A one-dimensional complex A₃B with contact forces

The real line holds three bosons A of mass 2 and charge −1 and one particle B of mass 1 and charge 4. H = Σpᵢ²/2mᵢ + Σgᵢⱼδ(xᵢ − xⱼ) over six pairs (ħ = 1), with the charges' products g(AA) = 1 and g(AB) = −4. Is A₃B stable, and where is the bottom E of its spectrum?

Decimal bounds, including those on the margin of stability, are rounded outwards (lower ones down, upper ones up). Percentages come from the printed bounds.

A pair of reduced mass μ has the cusp exp(−κ|x|), with κ = −μg: κ(AA) = −1 × 1 = −1 and κ(AB) = 4 × 2/3 = 8/3. So AB is bound at −½ × 8/3 × 4 = −16/3.

Hall–Post: the internal kinetic energy is the sum of the pairs' relative ones with weights (mᵢ + mⱼ)/7, and each weight divides that pair's energy. Dropping the AA repulsion leaves E ≥ −3 × (16/3)/(3/7) = −112/3 ≥ −37.3334.

Barta: E is at least the least Hψ/ψ of any positive ψ. The product ψ of the six cusps cancels every δ, and decays in each gap at the rate a = Σκ of the pairs spanning it. With vᵢ = −∂ᵢ ln ψ/mᵢ, the two orderings up to reflection have
ordering | a | v | Hψ/ψ = −Σ½mv² | probability
AAAB | 2/3, 10/3, 8 | −1/3, −4/3, −7/3, 8 | −1/9 − 16/9 − 49/9 − 32 = −118/3 | 1/13
AABA | 2/3, 10/3, 2/3 | −1/3, −4/3, 8/3, 1/3 | −1/9 − 16/9 − 32/9 − 1/9 = −50/9 | 12/13
The least value, in AAAB, proves E ≥ −118/3 ≥ −39.3334. The probabilities go as 1/Πa, and averaging gives E ≤ −106/13 ≤ −8.1538.

The v need not be a gradient. Squaring ∂ᵢ + mᵢvᵢ proves E ≥ −max Σ½mv² whenever the separation speeds of two neighbours, before and after their exchange, add up to at least −2g: −2 for AA and 8 for AB. The optimum rounds to this, with v reversed and negated in mirror images.
ordering | v | Σ½mv²
AAAB | 0, −0.77, −1.77, 5.07 | 16.57825
AABA | −1.33, −2.33, 1.67, 2.83 | 16.60115
In AAAB, for instance, AA has 2 × (−0.77) = −1.54, AA has 2 × (−1) = −2 and AB has 6.84 + 1.16 = 8 with AABA. Hence E ≥ −16.60115.

For an upper bound, let the rate in a gap depend freely on the two groups that it separates: a = 2.8 for A–A₂B, 6.3 for B–A₃ and 5 for A₂–AB.
ordering | probability | v | Σ½mv² | contacts Σga
AAAB | 0.3077 | −1.4, −1.1, −0.65, 6.3 | 23.44 | 2.8 + 5 − 25.2 = −17.4
AABA | 0.6923 | −1.4, −1.1, 2.2, 1.4 | 7.550 | 2.8 − 20 − 11.2 = −28.4
The unrounded entries give E ≤ −12.5769, and sums of 3, 8 and 24 such functions, with identical particles told apart and then symmetrized, give −13.2853, −13.4732 and −13.5430 (1.3 s).

Against E ≤ −13.5430, relative gaps are 176% for Hall–Post, 190% for Barta and 22% for the unrounded v, whose bound is −16.5891 (8 ms). Dropping the AA repulsion lowers that to −20.016. Uncertified, the optimum's multipliers (and the trial state) give probability 0.473 (0.632) to AABA and 0.527 (0.368) to AAAB, while ⟨δ⟩ is 0.69 (1.31) for AA and 2.94 (2.59) for AB.

The same bound on the fragments gives thresholds of at least −11.0896 for A + A₂B, −16/3 for A₂ + AB and 0 for B + A₃. So A₃B is stable, by at least 2.4534, or about 18% of |E|.